Ground-state bootstrap of coupled anharmonic modes

On the whole of ℝ³, with ħ = 1, H = ½(p_x² + p_y² + p_z²) + V and
  V = −0.5x² + x⁴ − 0.5y² + 0.25y⁴ − 2z² + 0.25z⁴ − xyz + 0.5y²z².
Bound the ground energy E₀ on both sides.

Bounds, including derived ones, are rounded outwards (lower ones down, upper ones up). Widths and growth factors come from the printed numbers.

The ground state is invariant under (y, z) → (−y, −z) and (x, z) → (−x, −z). The partial derivatives of V are
  V_x = 4x³ − yz − x
  V_y = y³ + yz² − xz − y
  V_z = y²z + z³ − xy − 4z
Stationarity, ⟨[H, O]⟩ = 0, gives
  O = xp_x: ⟨p_x²⟩ = 4⟨x⁴⟩ − ⟨xyz⟩ − ⟨x²⟩
  O = yp_y: ⟨p_y²⟩ = ⟨y⁴⟩ + ⟨y²z²⟩ − ⟨xyz⟩ − ⟨y²⟩
  O = zp_z: ⟨p_z²⟩ = ⟨y²z²⟩ + ⟨z⁴⟩ − ⟨xyz⟩ − 4⟨z²⟩
So E₀ = ⟨ε⟩, with ε = 3x⁴ + 0.75y⁴ + 1.5y²z² + 0.75z⁴ − 2.5xyz − x² − y² − 4z².

Every state has ⟨O†O⟩ ≥ 0, and the ground state also has ⟨O†[H, O]⟩ ≥ 0, as O cannot lower its energy. For O = ∂_x + W, with a polynomial W, these are ⟨P⟩ ≥ 0 and ⟨N⟩ ≥ 0, where
  P = xV_x + W² − W_x, N = ½V_xx − 2WV_x + 0.5|∇W|², and likewise in the other variables.

From below:
  O = ∂_x + 1.1x − 0.4yz: P₁ = 4x⁴ + 0.16y²z² − 1.88xyz + 0.21x² − 1.1
  O = ∂_y + 1.6y − 0.4xz: P₂ = 0.16x²z² + y⁴ + y²z² − 2.28xyz + 1.56y² − 1.6
  O = ∂_z + 0.2z − 0.3xy: P₃ = 0.09x²y² + y²z² + z⁴ − 1.12xyz − 3.96z² − 0.2
  ε − 0.5P₁ − 0.5P₂ − 0.5P₃ = x⁴ − 0.045x²y² − 0.08x²z² + 0.25y⁴ + 0.42y²z² + 0.25z⁴ + 0.14xyz − 1.105x² − 1.78y² − 2.02z² + 1.45
This equals −3.4 + Σ vᵀGv, where the positive pivots of G's Gaussian elimination show that it is a sum of squares:
  v = (z², y², x², 1), G = [0.25, 0.21, −0.065, −1.01; 0.21, 0.25, −0.0225, −0.94; −0.065, −0.0225, 1, −0.5525; −1.01, −0.94, −0.5525, 4.85], pivots ≈ 0.25, 0.074, 0.97, 0.036
  v = (xz, y), G = [0.05, 0.07; 0.07, 0.1], pivots ≈ 0.050, 0.0020
Hence E₀ ≥ −3.4.

From above:
  O = ∂_x + 2.8x: N₄ = −22.4x⁴ + 5.6xyz + 11.6x² + 3.42
  O = ∂_y + 2y + 0.07xz: N₅ = −0.14xy³z − 0.14xyz³ + 0.14x²z² − 4y⁴ − 4y²z² + 4.14xyz + 0.00245x² + 5.5y² + 0.50245z² + 1.5
  O = ∂_z + 0.59z − 0.02xy: N₆ = 0.04xy³z + 0.04xyz³ − 0.04x²y² − 1.18y²z² − 1.18z⁴ + 1.02xyz + 0.0002x² + 0.5002y² + 6.22z² − 1.82595
  −ε − 0.2N₄ − 0.2N₅ − 0.7N₆ = 1.48x⁴ + 0.028x²y² − 0.028x²z² + 0.05y⁴ + 0.126y²z² + 0.076z⁴ − 0.162xyz − 1.32063x² − 0.45014y² − 0.45449z² + 0.294165
This equals −1.15 + Σ vᵀGv:
  v = (z², y², x², 1), G = [0.076, 0.0465, −0.014, −0.227245; 0.0465, 0.05, 0.014, −0.22507; −0.014, 0.014, 1.48, −0.765315; −0.227245, −0.22507, −0.765315, 1.444165], pivots ≈ 0.076, 0.022, 1.5, 0.068
  v = (yz, x), G = [0.033, −0.081; −0.081, 0.21], pivots ≈ 0.033, 0.011
Hence E₀ ≤ 1.15.

Give weight 1 to x, y and z and weight 2 to each momentum. Both conditions, for all O up to a total weight, and stationarity, for products of two such O, form a semidefinite program in the moments. Its least and greatest ⟨H⟩ bound E₀, and its duals are checked exactly. The width between the bounds is relative to the zero-point energy, E₀ − min V ≈ 2.91.

constraints | free moments | lower | upper | width | seconds
⟨V⟩ with position moments only | 10 | −4.3268 | none | — | 0.02
weight 2, without ⟨O†[H, O]⟩ ≥ 0 | 10 | −3.08 | none | — | 0.03
weight 2 (13 operators) | 12 | −3.08 | 0.50 | 1.2 | 0.04
weight 3 (32 operators) | 34 | −1.58 | −0.17 | 0.48 | 0.1
weight 4 (71 operators) | 70 | −1.430 | −1.08 | 0.12 | 0.8
weight 5 (140 operators) | 141 | −1.4181 | −1.394 | 0.0083 | 8
weight 6 (259 operators) | 244 | −1.41693 | −1.4075 | 0.0032 | 95

Trial states give E₀ ≤ −1.30 (Hartree product) and E₀ ≤ −1.41657 (24 oscillator states a variable). The bootstrap's upper bound passes the first at weight 5.

With constraints left out at weight 4, each bound's distance from the opposite end of the best interval, [−1.41693, −1.41657], grows by the factor in brackets:

restriction | lower | upper
momenta appear in no product | −1.95 (×40) | 0.40 (×5.4)
no O above weight 2 mixes variables | −1.508 (×6.8) | −0.67 (×2.2)
⟨O†O⟩ only without momenta | −2.64 (×91) | −0.72 (×2.1)
no O of weight 4 acts on y | −1.446 (×2.2) | −0.86 (×1.7)
no O of weight 4 acts on z | −1.57 (×11) | −0.31 (×3.3)

The same constraints bound other means. The further columns are uncertified.

mean of | certified at weight 4 | a loose optimum at weight 2, without ⟨O†[H, O]⟩ ≥ 0 | Hartree product state
x² | [0.356, 0.374] | 0.6532 | 0.33
y² | [0.339, 0.400] | 0.42 | 0.29
z² | [2.60, 3.33] | 3.74 | 3.25
x²y² | [0.140, 0.157] | 0.28 | 0.094
y²z² | [0.84, 1.08] | 1.58 | 0.93
x²z² | [0.96, 1.26] | 2.44 | 1.06
x⁴ | [0.329, 0.352] | 0.4267 | 0.28
p_x² | [0.802, 0.817] | 0.52 | 0.80

The loose optimum has ⟨x⁴⟩/⟨x²⟩² = 1.00, as if |x| took a single value, while the true ratio is in [2.35, 2.78]. The covariance of x² and y² is in [−0.010, 0.037], which leaves its sign open. The harmonic approximation min V + ½Σω, with min V ≈ −4.327 and ω ≈ 1.53, 2.53, 2.95, gives −0.822, which is provably too high.